Spin-1 Ising chain, with J₁, J₂, K₁, K₂, W and D

An infinite chain has spins S = 0 or ±1. The energy is the sum over i of w = J₁Sᵢ₋₁Sᵢ + J₂Sᵢ₋₂Sᵢ + K₁Sᵢ₋₁²Sᵢ² + K₂Sᵢ₋₂²Sᵢ² + WSᵢ₋₂Sᵢ₋₁Sᵢ + DSᵢ². Bound the least energy per site, E₀, over all sequences, for (J₁, J₂, K₁, K₂, W, D) = (1, 1, 2, 2, 2, −2), (1, 4, −1, −3, 1, 2) and (2, 3, 2, 2, 2, −2).

A sequence is a walk v → v′ on 9 states, the last two symbols, and w(x) is the cost of appending x. For any function u, u(v′) − u(v) telescopes, so E₀ ≥ min [w + u(v′) − u(v)] over all steps. Any cycle's mean cost is an upper bound, and the best u reaches the minimum mean cycle.

For (1, 1, 2, 2, 2, −2), no step is cheaper than appending − to ++, so E₀ ≥ −1 − 1 + 2 + 2 − 2 − 2 = −2. Let fₖ(v) = min [w + fₖ₋₁(v′)], with f₀ = 0, be the least cost of k steps from v.

v | w(+) | w(0) | w(−) | f₁ | f₂ | f₃ | f₄ | f₅
++ | 6 | 0 | −2 | −2 | −2 | −3 | −4 | −5
+0 | 1 | 0 | −1 | −1 | −2 | −3 | −4 | −5
+− | 0 | 0 | 4 | 0 | −1 | −2 | −3 | −3
0+ | 1 | 0 | −1 | −1 | −1 | −2 | −3 | −4
00 | −2 | 0 | −2 | −2 | −3 | −3 | −5 | −5
0− | −1 | 0 | 1 | −1 | −1 | −3 | −3 | −4
−+ | 0 | 0 | 4 | 0 | −2 | −2 | −3 | −4
−0 | −1 | 0 | 1 | −1 | −2 | −3 | −3 | −5
−− | 2 | 0 | 2 | 0 | −1 | −2 | −3 | −3

Cutting the walk into free pieces of k steps gives E₀ ≥ min fₖ/k = −2, −3/2, −1, −5/4, −1. Karp's algorithm finds the cycle (++−00−), which gives E₀ ≤ −5/6, leaving gaps of 17%, 9.8%, 2.4%, 6.1%, 2.4%. Gaps are relative to the full range of the energy per site, from the minimum to the maximum mean cycle, 41/6. Take u = min [fₖ + (5/6)k] over k = 0 to 5. Then no excess Δ = w + u(v′) − u(v) + 5/6 is negative:

v | u | Δ(+) | Δ(0) | Δ(−)
++ | −7/6 | 41/6 | 7/6 | 0
+0 | −5/6 | 5/2 | 0 | 1/6
+− | 0 | 1/2 | 0 | 29/6
0+ | −1/6 | 5/6 | 1/6 | 0
00 | −5/3 | 1/3 | 5/6 | 0
0− | −1/2 | 0 | 1/2 | 7/3
−+ | −1/3 | 0 | 1/3 | 31/6
−0 | −5/6 | 1/2 | 0 | 13/6
−− | 0 | 5/2 | 0 | 17/6

Δ vanishes along 0− → −+ → ++ → +− → −0 → 00 → 0−, which repeats (++−00−), so E₀ = (3K₁ + 2K₂ + 4D − J₁ − 2J₂ − 2W)/6 = −5/6. No other cycle ties. A cheapest fault, …(++−00−) +00− (++−00−)…, pays 1/3 on −+ → +0. Now vary J₂ alone. As E₀ is concave, certificates at the crossings and limits (not shown) prove the whole table.

a ground state | E₀ | range
(−) | 1 + J₂ | J₂ ≤ −3
(+0+−) | (J₂ − 1)/2 | −3 ≤ J₂ ≤ −1
(+00+−) | (J₂ − 4)/5 | −1 ≤ J₂ ≤ 1/4
(+00−) | −3/4 | 1/4 ≤ J₂ ≤ 3/4
(++−00−) | (−3 − 2J₂)/6 | 3/4 ≤ J₂ ≤ 3/2
(++−0+0−) | (−1 − 4J₂)/7 | 3/2 ≤ J₂ ≤ 5
(++−−) | 2 − J₂ | J₂ ≥ 5

For (1, 4, −1, −3, 1, 2), no step is cheaper than appending − to ++, so E₀ ≥ −1 − 4 − 1 − 3 − 1 + 2 = −8.

v | w(+) | w(0) | w(−) | f₁ | f₂ | f₃ | f₄
++ | 4 | 0 | −8 | −8 | −12 | −18 | −24
+0 | 3 | 0 | −5 | −5 | −5 | −11 | −19
+− | 0 | 0 | −4 | −4 | −10 | −16 | −24
0+ | 2 | 0 | 0 | 0 | −6 | −10 | −16
00 | 2 | 0 | 2 | 0 | 0 | −4 | −12
0− | 0 | 0 | 2 | 0 | −6 | −14 | −18
−+ | −6 | 0 | 2 | −6 | −14 | −18 | −24
−0 | −5 | 0 | 3 | −5 | −5 | −11 | −15
−− | −6 | 0 | 2 | −6 | −12 | −20 | −24

So E₀ ≥ min fₖ/k = −8, −7, −20/3, −6. Karp's algorithm finds the cycle (++−−), which gives E₀ ≤ −6, leaving gaps of 20%, 10%, 6.7%, 0. Gaps are relative to the full range, 10. Take u = min [fₖ + 6k] over k = 0 to 4. Then no excess Δ = w + u(v′) − u(v) + 6 is negative:

v | u | Δ(+) | Δ(0) | Δ(−)
++ | −2 | 10 | 8 | 0
+0 | 0 | 9 | 6 | 1
+− | 0 | 4 | 6 | 0
0+ | 0 | 6 | 6 | 6
00 | 0 | 8 | 6 | 8
0− | 0 | 4 | 6 | 6
−+ | −2 | 0 | 8 | 10
−0 | 0 | 1 | 6 | 9
−− | −2 | 0 | 8 | 8

Δ vanishes along −− → −+ → ++ → +− → −−, which repeats (++−−), so E₀ = K₁ + K₂ + D − J₂ = −6. No other cycle ties. A cheapest fault, …(++−−) ++−++−− (++−−)…, pays 4 on +− → −+. Now vary J₂ alone.

a ground state | E₀ | range
(+−) | J₂ − 3 | J₂ ≤ −1/4
(++−) | (−10 − J₂)/3 | −1/4 ≤ J₂ ≤ 2
(++−−) | −2 − J₂ | J₂ ≥ 2

For (2, 3, 2, 2, 2, −2), no step is cheaper than appending − to ++, so E₀ ≥ −2 − 3 + 2 + 2 − 2 − 2 = −5.

v | w(+) | w(0) | w(−) | f₁ | f₂ | f₃ | f₄ | f₅ | f₆
++ | 9 | 0 | −5 | −5 | −5 | −8 | −10 | −11 | −13
+0 | 3 | 0 | −3 | −3 | −5 | −6 | −11 | −11 | −14
+− | 1 | 0 | 3 | 0 | −3 | −5 | −6 | −8 | −10
0+ | 2 | 0 | −2 | −2 | −3 | −5 | −7 | −11 | −11
00 | −2 | 0 | −2 | −2 | −4 | −5 | −10 | −10 | −13
0− | −2 | 0 | 2 | −2 | −3 | −8 | −8 | −11 | −13
−+ | −1 | 0 | 5 | −1 | −6 | −6 | −9 | −11 | −12
−0 | −3 | 0 | 3 | −3 | −5 | −6 | −8 | −10 | −14
−− | −1 | 0 | 5 | −1 | −3 | −7 | −7 | −10 | −12

So E₀ ≥ min fₖ/k = −5, −3, −8/3, −11/4, −11/5, −7/3. Karp's algorithm finds the cycle (++−0+0−), which gives E₀ ≤ −2, leaving gaps of 27%, 9.1%, 6.1%, 6.8%, 1.8%, 3.0%. Gaps are relative to the full range, 11. Take u = min [fₖ + 2k] over k = 0 to 6. Then no excess Δ = w + u(v′) − u(v) + 2 is negative:

v | u | Δ(+) | Δ(0) | Δ(−)
++ | −3 | 11 | 2 | 0
+0 | −3 | 7 | 3 | 0
+− | 0 | 1 | 0 | 4
0+ | −1 | 2 | 0 | 1
00 | −2 | 1 | 2 | 0
0− | −2 | 0 | 2 | 5
−+ | −2 | 0 | 1 | 9
−0 | −2 | 0 | 2 | 5
−− | −1 | 0 | 1 | 7

Δ vanishes along 0− → −+ → ++ → +− → −0 → 0+ → +0 → 0−, which repeats (++−0+0−), so E₀ = (3K₁ + 4K₂ + 5D − J₁ − 4J₂ − 2W)/7 = −2. No other cycle ties. A cheapest fault, …(++−0+0−) +0− (++−0+0−)…, pays 1 on −+ → +0. Now vary J₂ alone.

a ground state | E₀ | range
(+−) | J₂ | J₂ ≤ −2
(+0+−) | (J₂ − 2)/2 | −2 ≤ J₂ ≤ −2/3
(+00+−) | (J₂ − 6)/5 | −2/3 ≤ J₂ ≤ 1
(++−) | (−2 − J₂)/3 | 1 ≤ J₂ ≤ 8/5
(++−0+0−) | (−2 − 4J₂)/7 | 8/5 ≤ J₂ ≤ 16/3
(++−−) | 2 − J₂ | J₂ ≥ 16/3